Weighted Anderson clusters for the spin-(½, 1, ½) Heisenberg branched chain

Each cell n ∈ ℤ has spins aₙ, bₙ and cₙ of lengths ½, 1 and ½ (ħ = 1), and

H = Σₙ [aₙ·cₙ + cₙ·aₙ₊₁ + 1.5 aₙ·bₙ].

Bound the ground-state energy per cell, e, by sharing each coupling among its copies in a finite cluster, equally and then optimally.

Gaps and percentage ranges come from the printed, rounded bounds, and the ranges are rounded outwards (lower ends down, upper ends up).

If the translates of K add up to H, then e is at least K's lowest level. All bounds are verified and rounded outwards. On the consecutive sites c₁, a₂, b₂, c₂ (written c₁…c₂), equal shares give

K = a₂·c₂ + c₁·a₂ + (3/2) a₂·b₂.

For total spin 3/2, with c₁ + a₂ and c₁ + a₂ + b₂ of lengths (0, 1), (1, 1) or (1, 2), the matrix is [[−3/4, 7√2/8, √10/8], [7√2/8, −3/8, −√5/8], [√10/8, −√5/8, 5/8]]. The sectors of K begin at −1.5 for total spin ½ (3 multiplets), −(5 + √105)/8 ≈ −1.906 for 3/2 (3) and 1.25 for 5/2 (1). So e ≥ −1.906.

On a₁…c₂, equal shares give

K = (1/2) (a₁·c₁ + a₂·c₂) + c₁·a₂ + (3/4) (a₁·b₁ + a₂·b₂).

The sectors of K begin at −1.650 for total spin 0 (6 multiplets), −1.882 for 1 (13), −1.973 for 2 (11), −0.692 for 3 (5) and 1.25 for 4 (1). So e ≥ −1.973.

The lowest multiplet has ⟨a₁·c₁⟩ = −0.23 and ⟨a₂·c₂⟩ = −0.28; ⟨a₁·b₁⟩ = −0.96 and ⟨a₂·b₂⟩ = −0.75. To first order, moving part of a positive coupling to a copy with a higher mean raises the level, though the joint optimum need not follow this for every copy. Optimizing and rounding gives

K = 0.06 a₁·c₁ + 0.94 a₂·c₂ + c₁·a₂ + 0.04 a₁·b₁ + 1.46 a₂·b₂.

The sectors of K begin at −1.859 for total spin 0, −1.891 for 1, −1.9045 for 2, −1.819 for 3 and 1.25 for 4. So e ≥ −1.905.

Matrix-product states of bond dimension χ give e ≤ −1.8869 (χ = 2) and −1.8890 (χ = 4 to 48). For 10 of the 22 clusters tried, picked by their results, the table has the lower bound with equal shares, that level's total spin, and the bound with optimized shares. A gap is the distance to −1.8890 as a fraction of |e| ≈ 1.8890.

cluster | spins | states | equal shares | total spin | gap | optimized | gap | time
c₁…c₂ | 4 | 24 | −1.906 | 3/2 | 0.90% | −1.906 | 0.90% | 0.01 s
b₁…c₂ | 5 | 72 | −1.906 | degenerate | 0.90% | −1.906 | 0.90% | 0.01 s
a₁…c₂ | 6 | 144 | −1.973 | 2 | 4.4% | −1.905 | 0.85% | 0.05 s
c₁…c₃ | 7 | 288 | −1.8976 | 5/2 | 0.46% | −1.8965 | 0.40% | 0.06 s
c₁…a₄ | 8 | 576 | −2.004 | 2 | 6.1% | −1.8965 | 0.40% | 0.2 s
a₁…b₃ | 8 | 864 | −1.960 | 5/2 | 3.8% | −1.903 | 0.74% | 0.2 s
b₁…c₃ | 8 | 864 | −1.8976 | degenerate | 0.46% | −1.8965 | 0.40% | 0.09 s
a₁…c₃ | 9 | 1728 | −1.933 | 3 | 2.3% | −1.8957 | 0.35% | 0.3 s
c₁…c₄ | 10 | 3456 | −1.8948 | 7/2 | 0.31% | −1.8928 | 0.20% | 1 s
b₁…c₄ | 11 | 10368 | −1.8948 | degenerate | 0.31% | −1.8928 | 0.20% | 2 s

So −1.8928 ≤ e ≤ −1.8890. The lower bound comes from the row c₁…c₄, by a separate certificate that is not printed. The cluster a₁…b₃, which cuts c₀·a₁ on the left and a₃·c₃ on the right, leaves an optimized gap of 0.0140, which is 1.9 times the 0.0075 of c₁…a₄, which cuts a₁·c₁ on the left and a₄·c₄, a₄·b₄ on the right. On a₁…c₃ optimizing gains 0.0373. With the rest kept equal, reweighting aₙ·cₙ and cₙ·aₙ₊₁ alone recovers 4% of the unrounded gain; aₙ·bₙ alone, 41% (separate gains need not add up).

On c₁…c₄, the rounded shares below, listed from left to right, prove e ≥ −1.89281. This cluster's −1.8928 in the table above uses the shares before rounding. At the optimum, some state of the lowest level gives all copies of a term one mean. The means are uncertified.

term | copies' means at equal shares | new shares | common mean at the optimum | trial state
aₙ·cₙ | −0.28, −0.28, −0.31 | 0.25, 0.57, 0.18 | −0.289 | −0.284
cₙ·aₙ₊₁ | −0.31, −0.28, −0.28 | 0.18, 0.57, 0.25 | −0.289 | −0.284
aₙ·bₙ | −0.87, −0.88, −0.87 | 0.31, 0.88, 0.31 | −0.876 | −0.881

The classical energy is −1.25, so fluctuations deepen it by 51.1 to 51.5%. Linear spin-wave theory gives −1.8574, above [−1.8928, −1.8890].

With coupling J on aₙ·bₙ, the cluster a₁…c₂ has these rounded best shares. The upper bounds use χ ≤ 16.

J | equal-share bound | shares of aₙ·cₙ | aₙ·bₙ | e ≥ | e ≤
0.375 | −1.133 | 0.25, 0.75 | 0.05, 0.325 | −1.101 | −1.032
0.75 | −1.379 | 0.15, 0.85 | 0.05, 0.7 | −1.317 | −1.275
2.25 | −2.639 | 0, 1 | 0, 2.25 | −2.5814 | −2.5738
3 | −3.338 | 0, 1 | 0, 3 | −3.2913 | −3.2872